Temple's bound for LiH₂⁴⁺ as a bent triatomic

Nuclei 1–3, of charges 3, 1, 1, are fixed in the xy plane with R₁₂ = 1, R₂₃ = 1 and an angle of 150° at 2, which the x axis bisects. An electron in ℝ³, at distances r₁, r₂, r₃ from them, has H = −½Δ − 3/r₁ − 1/r₂ − 1/r₃ in atomic units. We enclose its ground energy E from a trial function's mean ⟨H⟩ and variance σ².

Bounds are rounded outwards (lower ones down, upper ones up), and gaps come from the printed numbers. Each basis's ⟨H⟩ and Eckart's numerator are rounded up, and ρ and Eckart's denominator down.

The point group is Cs, and no two sites are equivalent. The distances, which the sums use unrounded, are
site | to 1 | to 2 | to 3 | others' charge/distance, summed | ⟨H⟩ in its 1s orbital
1 | 0 | 1 | 1.93 | 1.52 | −6.01
2 | 1 | 0 | 1 | 4.00 | −3.42
3 | 1.93 | 1 | 0 | 2.55 | −2.69

The ground state has no node, so the group leaves it unchanged, and all trial functions below are invariant too. If ρ is at most the next level of that symmetry, then ⟨(H−E)(H−ρ)⟩ ≥ 0, so E ≥ ⟨H⟩ − σ²/(ρ − ⟨H⟩) once ⟨H⟩ < ρ. Birman–Schwinger with N Sturmian shells on each of the 3 sites and a bounded tail certifies these floors under the first three such levels:
N | lowest | second | third | time
2 | −6.87 | −3.61 | −2.61 | 30 ms
4 | −6.27 | −3.36 | −2.35 | 30 ms
6 | −6.15 | −3.31 | −2.33 | 70 ms
8 | −6.11 | −3.30 | −2.33 | 0.2 s
12 | −6.08 | −3.29 | −2.33 | 2.1 s
13 | −6.074 | −3.286 | −2.325 | 4.8 s
So take ρ = −3.29.

As a first trial function u, add up
2e^(−0.8r₁²) + 10e^(−4r₁²) + 8e^(−25r₁²);
e^(−4r₂²).
With T = −½Δ and V = T − H, normalized u has ⟨T⟩ = 4.55, ⟨V⟩ = 10.52, ‖Tu‖² = 75.2, 2⟨Tu,Vu⟩ = 203.1 and ⟨V²⟩ = 183.8. So ⟨H⟩ is in [−5.98, −5.97] and σ² = ‖Hu‖² − ⟨H⟩² ≈ 75.2 − 203.1 + 183.8 − 35.7, from unrounded integrals, is at most 20.2, which gives E ≥ −5.98 − 20.2/2.68 ≥ −13.6.

Now give each site Gaussians with exponents 0.2×2.5ʲ, j = 0–31 for s, 1–10 for p, 1–6 for d and 2–4 for f, and keep their combinations of that symmetry; the interval integrals take 2.2 s. Temple uses the Ritz vector, and Lehmann's bound is Temple's maximized over the basis, which grows in j or in angular momentum, whichever gives the smaller σ². The split is the percentage of σ² within 0.04 of a site, from 0.04 to 0.4, and beyond 0.4 (uncertified).
basis | size | ⟨H⟩ | σ² ≤ | split | Temple | Lehmann | its gap/(−E)
s, j≤3 | 12 | −5.623 | 19.7 | 38/54/8 | −14.07 | −8.56 | 48%
s, j≤6 | 21 | −6.031 | 15.1 | 86/13/1 | −11.54 | −7.54 | 25%
s, j≤10 | 33 | −6.045 | 3.13 | 96/2/2 | −7.19 | −6.71 | 11%
s, j≤15 | 48 | −6.045 | 0.432 | 72/10/18 | −6.21 | −6.20 | 2.6%
s, j≤20 | 63 | −6.0451 | 0.154 | 22/26/52 | −6.101 | −6.085 | 0.66%
sp, j≤20 | 123 | −6.0593 | 0.0393 | 82/5/13 | −6.074 | −6.073 | 0.23%
sp, j≤25 | 138 | −6.05933 | 0.0106 | 33/20/47 | −6.0632 | −6.0626 | 0.054%
spd, j≤25 | 192 | −6.05962 | 0.00384 | 84/5/11 | −6.0611 | −6.0610 | 0.023%
spd, j≤31 | 210 | −6.059624 | 0.000839 | 26/22/52 | −6.05993 | −6.05990 | 0.0046%
spdf, j≤31 | 246 | −6.059634 | 0.000450 | 48/15/37 | −6.05980 | −6.05979 | 0.0026%
In the last row Temple's bound is 0.000450/2.77 ≈ 0.00016 under ⟨H⟩, and beats the Sturmian floor −6.074.

Raising the top exponent from 1907 to 186265 divides σ² by 7.2 and lifts Temple's bound by 0.98, while the unrounded ⟨H⟩ moves by 6×10⁻⁵. A missing cusp costs variance in proportion to (charge × ψ)² at the site. The best ψ has |ψ| = 2.9 at {1}, |ψ| = 0.33 at {2} and |ψ| = 0.035 at {3}, which, counting every site, predicts shares of 100%, <1% and <1%; within 0.04 of the sites, the row s, j≤10 has 100%, <1% and <1%. In the row s, j≤6, Lehmann's vector cuts Temple's error, measured from −6.059634, 3.7-fold although only 25% of it is the wanted state; 71% is the last row's second Ritz state, at −3.28.

Leaving out some of the 246 functions moves the two unrounded bounds as follows:
left out | ⟨H⟩ rises by | Lehmann falls by
j>10 | 5.9×10⁻⁵ | 0.21
exponents up to 0.5 | 0.00061 | 0.00086
p | 0.0062 | 0.0057
d | 0.00021 | 0.0014
f | 1.1×10⁻⁵ | 0.00011
those on {1} | 0.76 | 0.59
those on {2} | 0.0032 | 0.0030
those on {3} | 3.0×10⁻⁵ | 5.9×10⁻⁵

With ρ = −3.61 from N = 2, Temple's last gap would be 0.00018 in place of 0.00016. Lehmann's method with two levels under ρ = −2.33 gives E ≥ −6.05975. Its floor for the second level of this symmetry, with the second Ritz value, puts that level in [−3.28142, −3.28128], which is [2.77821, 2.77847] above E. By Eckart's inequality, at most (⟨H⟩ − E)/(ρ − E) ≤ 0.00012/2.76 ≤ 4.4×10⁻⁵ of the last Ritz vector's squared norm lies outside the true state. Altogether −6.05975 ≤ E ≤ −6.059634.